The vorticity at which a superconducting ring nucleates in a uniform field

The linearized Ginzburg–Landau operator H = (−i∇ − A)² acts on the continuum ring 2/3 < r < 1, with ∂ψ/∂r = 0 at r = 2/3 and ∂ψ/∂r = 0 at r = 1. The field is B = 4, in the hole too, plus a line of 0.5 flux quanta at the centre, so A_φ = 0.5/r + 2r. Which angular factor e^(imφ) has the lowest level E, and what is E?

Bounds are rounded outwards (lower ones down, upper ones up). Gaps come from the printed numbers.

The enclosed flux is Φ = 0.5 + 2r² quanta, and sector m has the potential (m − Φ)²/r². Since 25/18 ≤ Φ ≤ 2.5, any m < 1 or m > 3 has a higher potential everywhere than the nearer of those two, and can't be lowest. Put r = 2/3 + (1/3)x and call the radial function f(x). For f > 0 obeying the boundary conditions, a sector's lowest level lies within the range of Hf/f (Barta). When its numerator and denominator are expanded in x^j(1 − x)^(n − j), with n the larger degree, Hf/f is a weighted mean of the ratios of their coefficients. Numerical solutions suggest separating the sectors at 0.8.

m = 2: Hf = [−(1296 + 1296x + 324x²)f″ − (648 + 324x)f′ + (121 − 352x + 168x² + 128x³ + 16x⁴)f]/(144 + 144x + 36x²), with f′(1) = 0 and f′(0) = 0.
  f = 19 + x² − 2x³ + x⁴, f′ = 2x − 6x² + 4x³,
  Hf/f = (−293 + 4976x + 5905x² − 10474x³ − 3887x⁴ − 560x⁵ − 72x⁶ + 96x⁷ + 16x⁸)/(2736 + 2736x + 828x² − 144x³ − 108x⁴ + 72x⁵ + 36x⁶).
The ratios are −293/2736 ≈ −0.11, 2632/24624 ≈ 0.11, 32533/96588 ≈ 0.34, 113044/215496 ≈ 0.52, 185968/298872 ≈ 0.62, 155004/263736 ≈ 0.59, 55053/144648 ≈ 0.38, −1728/45144 ≈ −0.04, −4293/6156 ≈ −0.70, all below 0.8.

m = 1: Hf = [−(1296 + 1296x + 324x²)f″ − (648 + 324x)f′ + (49 + 224x + 312x² + 128x³ + 16x⁴)f]/(144 + 144x + 36x²).
  f = 49 − 3x² + 2x³, f′ = −6x + 6x²,
  Hf/f = (10177 + 7088x − 411x² − 134x³ + 296x⁴ + 240x⁵ + 208x⁶ + 32x⁷)/(7056 + 7056x + 1332x² − 144x³ + 180x⁴ + 72x⁵).
The ratios are 10177/7056 ≈ 1.44, 78327/56448 ≈ 1.39, 255834/191844 ≈ 1.33, 460326/359316 ≈ 1.28, 493605/401004 ≈ 1.23, 316251/267084 ≈ 1.18, 112752/98496 ≈ 1.14, 17496/15552 ≈ 1.13, all above 0.8.

m = 3: Hf = [−(1296 + 1296x + 324x²)f″ − (648 + 324x)f′ + (841 − 928x + 24x² + 128x³ + 16x⁴)f]/(144 + 144x + 36x²).
  f = 14 + 3x² − 2x³, f′ = 6x − 6x²,
  Hf/f = (3998 − 9104x + 18411x² + 3158x³ + 2152x⁴ + 336x⁵ − 208x⁶ − 32x⁷)/(2016 + 2016x + 936x² + 144x³ − 180x⁴ − 72x⁵).
The ratios are 3998/2016 ≈ 1.98, 18882/16128 ≈ 1.17, 47745/55368 ≈ 0.86, 98583/105624 ≈ 0.93, 156744/120636 ≈ 1.30, 157248/82188 ≈ 1.91, 84969/30780 ≈ 2.76, 18711/4860 ≈ 3.85, all above 0.8.

So the ground state has m = 2. Polynomials fitted to flatten Hf/f about the numerical energies, checked exactly, for it and for m = 1, which lies about 1.08 higher:
degree | E ≥ | E ≤ | m = 1 level ≥ | ≤ | E's gap/splitting | seconds
3 | −0.02 | 0.58 | 1.233 | 1.288 | 0.56 | 0.01
4 | 0.131 | 0.218 | 1.2496 | 1.2514 | 0.081 | 0.01
6 | 0.1720 | 0.1739 | 1.250395 | 1.250461 | 0.0018 | 0.02
8 | 0.172893 | 0.172931 | 1.25042761 | 1.25042781 | 3.5e-5 | 0.02
11 | 0.172912151 | 0.172912231 | 1.25042770855 | 1.25042770938 | 7.4e-8 | 0.03

The candidate sectors' lowest levels are about 1.250 (m = 1), 0.173 (m = 2) and 1.987 (m = 3). The commutator bound H ≥ B would claim 4, which is false here: it omits a boundary term.

The lowest sector as B is scaled, with the flux line fixed:
factor | m | lower | upper
0.3 | 1 | 0.0249 | 0.0250
0.55 | 1 | 0.1386 | 0.1387
0.85 | 2 | 0.2704 | 0.2705
1 | 2 | 0.1729 | 0.1730
1.1 | 2 | 0.1797 | 0.1798
So E is lower at factor 1 than at 0.85, although the field is stronger.